15 particles with the image-screened repulsion 1/r − 1/√(r² + 1) in a periodic 2D cell

15 identical classical particles lie in a periodic cell of area 15, which is a square. They and their images interact by v(r) = 1/r − 1/√(r² + 1). Enclose e₀, the least value of the energy per particle e.

Bounds, including those on the frustration, are rounded outwards (lower ones down, upper ones up). Gaps come from the printed bounds.

The edges are 3.873, 3.873, and the wave exp(2πik·x) with indices (n₁ n₂) has k² = q/15, where q = n₁² + n₂². Take Ewald's split v = s + w with s = ∫ exp(−τr²) (1 − exp(−τ)) dτ/√(πτ) over τ > π, and let a hat denote the Fourier transform. Then e = b + ½ Σ s(r) + ½ Σ m ŵ(k). The first sum is over a particle's partners and images, averaged over particles, and the second over k ≠ 0, with m = |Σ exp(2πik·x)|²/225. The constant is b = [ŵ(0) − w(0)]/2 = 1.640419628. Both sums are nonnegative, so e₀ ≥ 1.6404.

A Bravais lattice fits if its reciprocal basis has integer indices with determinant ±15. The best found are:
basis | q | first three r (partners) | ½ Σ s | ½ Σ m ŵ | e, at most
(1 4) (4 1) | 17, 17 | 1.065 (4), 1.095 (2), 1.826 (2) | 0.0193484392 | 0.0181906601 | 1.677958728
(2 −3) (3 3) | 13, 18 | 0.931 (2), 1.095 (2), 1.291 (2) | 0.02696 | 0.02506 | 1.6925
(1 3) (5 0) | 10, 25 | 0.816 (2), 1.291 (4), 1.633 (2) | 0.05077 | 0.04617 | 1.7374
(3 0) (1 5) | 9, 26 | 0.775 (2), 1.317 (2), 1.39 (2) | 0.0673 | 0.0606 | 1.7684
None of 304 numerical descents beats the first.

Following Delsarte and Yudin, move a function g(x) = Σ g_k cos(2πk·x)/15 from the first sum to the second. Both stay nonnegative if g lies below s summed over images and g_k ≥ −ŵ(k), and the bound rises by [g₀ − g(0)]/2. Linear programs find g, and Taylor bounds on boxes prove the inequality. Gaps are relative to the 0.0375 between b and the upper bound. Unused waves have g_k = 0, so their ½ Σ m ŵ is dropped, which is listed for the best trial on the same scale. The relaxed (dual) optimum can give an unused wave an impossible m ≤ −0.002, and the first with k² < 5.5 is named.
q up to | waves | lower bound | gap | dropped | violated | seconds
5 | 20 | 1.6519 | 69% | 49% | m(2 2) = −0.60 | 0.2
10 | 36 | 1.6590 | 51% | 49% | m(3 2) = −0.051 | 0.1
16 | 48 | 1.6594 | 49% | 49% | m(4 3) = −0.17 | 0.2
32 | 100 | 1.677840 | 0.32% | under 0.1% | m(5 3) = −0.10 | 0.7 (second of two passes)
50 | 160 | 1.67795608 | 0.0071% | under 0.1% | – | 0.3 (second of two passes)
74 | 240 | 1.677958691 | 9.9×10⁻⁵% | under 0.1% | – | 0.2 (second of two passes)
So 1.677958691 ≤ e₀ ≤ 1.677958728. The smallest gaps also reflect the solver's tolerance, which tightens from row to row.

Some waves of the best certificate, with m averaged over those related by symmetry (uncertified; 0 means zero within the solvers' tolerance):
indices | number | q | k | ŵ | ŵ + g_k | m, relaxed | m, trial
(1 0) | 4 | 1 | 0.258 | 1.25 | 1.24 | 0 | 0
(1 1) | 4 | 2 | 0.365 | 0.717 | 0.698 | 0 | 0
(2 0) | 4 | 4 | 0.516 | 0.308 | 0.277 | 0 | 0
(2 1) | 8 | 5 | 0.577 | 0.214 | 0.181 | 0 | 0
(2 2) | 4 | 8 | 0.730 | 0.0805 | 0.0481 | 0 | 0
(3 0) | 4 | 9 | 0.775 | 0.0595 | 0.0287 | 0 | 0
(3 1) | 8 | 10 | 0.816 | 0.0444 | 0.0157 | 0 | 0
(3 2) | 8 | 13 | 0.931 | 0.0191 | 8.5×10⁻⁶ | 0 | 0
(4 0) | 4 | 16 | 1.033 | 0.00853 | 8.1×10⁻⁶ | 0 | 0
(4 1) | 8 | 17 | 1.065 | 0.00656 | 0 | 0.50 | 0.50
(3 3) | 4 | 18 | 1.095 | 0.00506 | 0 | 0.50 | 0.50
(4 2) | 8 | 20 | 1.155 | 0.00304 | 2.5×10⁻⁶ | 0 | 0
(4 3) | 8 | 25 | 1.291 | 0.000873 | 0.0018 | 0 | 0
(5 0) | 4 | 25 | 1.291 | 0.000873 | 0.0024 | 0 | 0
(5 1) | 8 | 26 | 1.317 | 0.000683 | 0.0028 | 0 | 0

The infinite triangular crystal has e = 1.677798220. This cell provably frustrates it, by between 0.000160 and 0.000161 per particle.